Partition function of an Ising spin glass on an antiprism over an 8-gon

Spins σ = ±1 on sites a to p have H = −ΣJσσ′ over 32 bonds.
J = 1: ac, df, ef, eg, hi, jk, no, np
J = −1: ab, bc, jl, km, lm, mn, mo, op
J = 2: ap, bp, cd, ce, fg, fh, gh, gi, ij, kl
J = −2: ao, bd, de, hj, ik, ln
Bound ln Z at kT = 2.

Bounds are rounded outwards (lower ones down, upper ones up), and the gaps between them come from the printed numbers.

As a trial state, keep only the tree ao, ap, bd, cd, df, eg, fg, gh, gi, ik, jl, kl, km, ln, mo. Correlations multiply along it, with t₁ = tanh(1/2) = 0.4621 and t₂ = tanh(1) = 0.7616, so the other bonds' J⟨σσ⟩ are: ab via omkigfd, t₁³t₂⁵; ac via omkigfd, t₁³t₂⁵; bc via d, t₂²; bp via dfgikmoa, −2t₁³t₂⁶; ce via dfg, 2t₁²t₂²; de via fg, −2t₁²t₂; ef via g, t₁t₂; fh via g, 2t₂²; hi via g, t₂²; hj via gikl, −2t₁t₂⁴; ij via kl, 2t₁t₂²; jk via l, −t₁t₂; lm via k, t₁t₂; mn via kl, −t₁t₂²; no via lkm, −t₁²t₂²; np via lkmoa, t₁²t₂⁴; op via a, t₂². Gibbs–Bogoliubov adds (t₁t₂ + 5t₂² − 2t₁²t₂ + t₁t₂² + t₁²t₂² − 2t₁t₂⁴ + t₁²t₂⁴ + 2t₁³t₂⁵ − 2t₁³t₂⁶)/T to 16 ln 2 + 10 ln cosh(1) + 5 ln cosh(1/2), so ln Z ≥ 17.574. Retuning the tree's correlations gives 18.146, with eg moving most, to 0.75.

If a random tree contains each bond with probability ρ, then H is the mean of tree models with couplings J/ρ, and convexity bounds ln Z from above. With the three trees
ab, ac, bd, ce, df, fg, gi, hi, ij, jk, jl, km, mo, np, op
ao, ap, bc, bp, cd, ce, ef, fg, gh, ij, ik, kl, lm, ln, no
ao, ap, bd, bp, cd, de, eg, fh, gh, gi, hj, ik, kl, ln, mn
equally likely, ln Z ≤ 16 ln 2 + 14 ln cosh(3/2) + ln cosh(3) ≤ 25.376. Weighting all spanning trees by Π|J| makes ρ = |J| times the effective resistance: it runs from about 0.28 on hi to about 0.64 on ln. The unrounded values give 25.397.

Any n sites can hold Σρ ≤ n − 1, and within that limit the best ρ evens out |J|/ρ. Taking the densest part each time, and then contracting it, gives the bonds among f, g, h, i, j, with Σ|J| = 13 for four tree bonds; then the rest, with Σ|J| = 35 for eleven tree bonds. So ln Z ≤ 16 ln 2 + 4 ln cosh(13/8) + 11 ln cosh(35/22) ≤ 25.293, whatever the signs.

Splitting Z by the relative signs of some spins merges them into one, which feels the sum of their fields. Each line bounds one branch's ln Z with its own best ρ, after any constant ΣJσσ′/T among the merged spins.
d = e: field −2b + 4c + 2f + g; −1 + 15 ln 2 + ln cosh(2) + 4 ln cosh(13/8) + 9 ln cosh(29/18) ≤ 23.2153
d = −e: field −2b − g; 1 + 15 ln 2 + 4 ln cosh(13/8) + 2 ln cosh(3/2) + 7 ln cosh(19/14) + ln cosh(1) ≤ 22.5185
d = e = b: field −a + 3c + 2f + g + 2p; −2 + 14 ln 2 + 4 ln cosh(13/8) + 9 ln cosh(29/18) ≤ 20.19715
d = e = −b: field a + 5c + 2f + g − 2p; 14 ln 2 + ln cosh(5/2) + 12 ln cosh(13/8) ≤ 23.15636
d = −e = b: field −a − c − g + 2p; 14 ln 2 + 4 ln cosh(13/8) + 2 ln cosh(3/2) + 6 ln cosh(17/12) + ln cosh(1) ≤ 20.41233
d = −e = −b: field a + c − g − 2p; 2 + 14 ln 2 + 4 ln cosh(13/8) + 2 ln cosh(3/2) + 6 ln cosh(17/12) + ln cosh(1) ≤ 22.41233
The table sums Z over these branches and those of further splits, giving each its own retuned tree for the lower bound. The spins are picked greedily for the upper bound, in an untimed search. Gaps are relative to ln Z − 16 ln 2, which by enumeration is 7.709.
spins merged | ln Z ≥ | ln Z ≤ | gap | time
de | 18.206 | 23.620 | 70% | 0.2 s
deb | 18.125 | 23.621 | 71% | 0.3 s
deba | 18.357 | 22.447 | 53% | 0.6 s
deban | 18.444 | 22.366 | 51% | 1 s
debanm | 18.574 | 21.664 | 40% | 2 s
debanml | 18.627 | 21.449 | 37% | 3 s
debanmlk | 18.675 | 20.735 | 27% | 5 s

Of 16 rings of 3 bonds, abp, cde, def, hij, ijk, jkl, lmn and nop are frustrated; of 16 rings of 4 bonds, 10 are frustrated. Enumeration gives the levels −30 (×4), −28 (×30), −26 (×68), −24 (×146), … and ln Z = 18.799. Bethe's choice ρ = 1 gives 19.953. At other temperatures, without branching, ln Z is bounded as follows.
T | tree ≥ | exact | reweighted ≤
8 | 11.53 | 11.70 | 12.26
4 | 12.96 | 13.41 | 15.46
1 | 31.91 | 32.28 | 48.72
1/2 | 61.45 | 61.52 | 96.70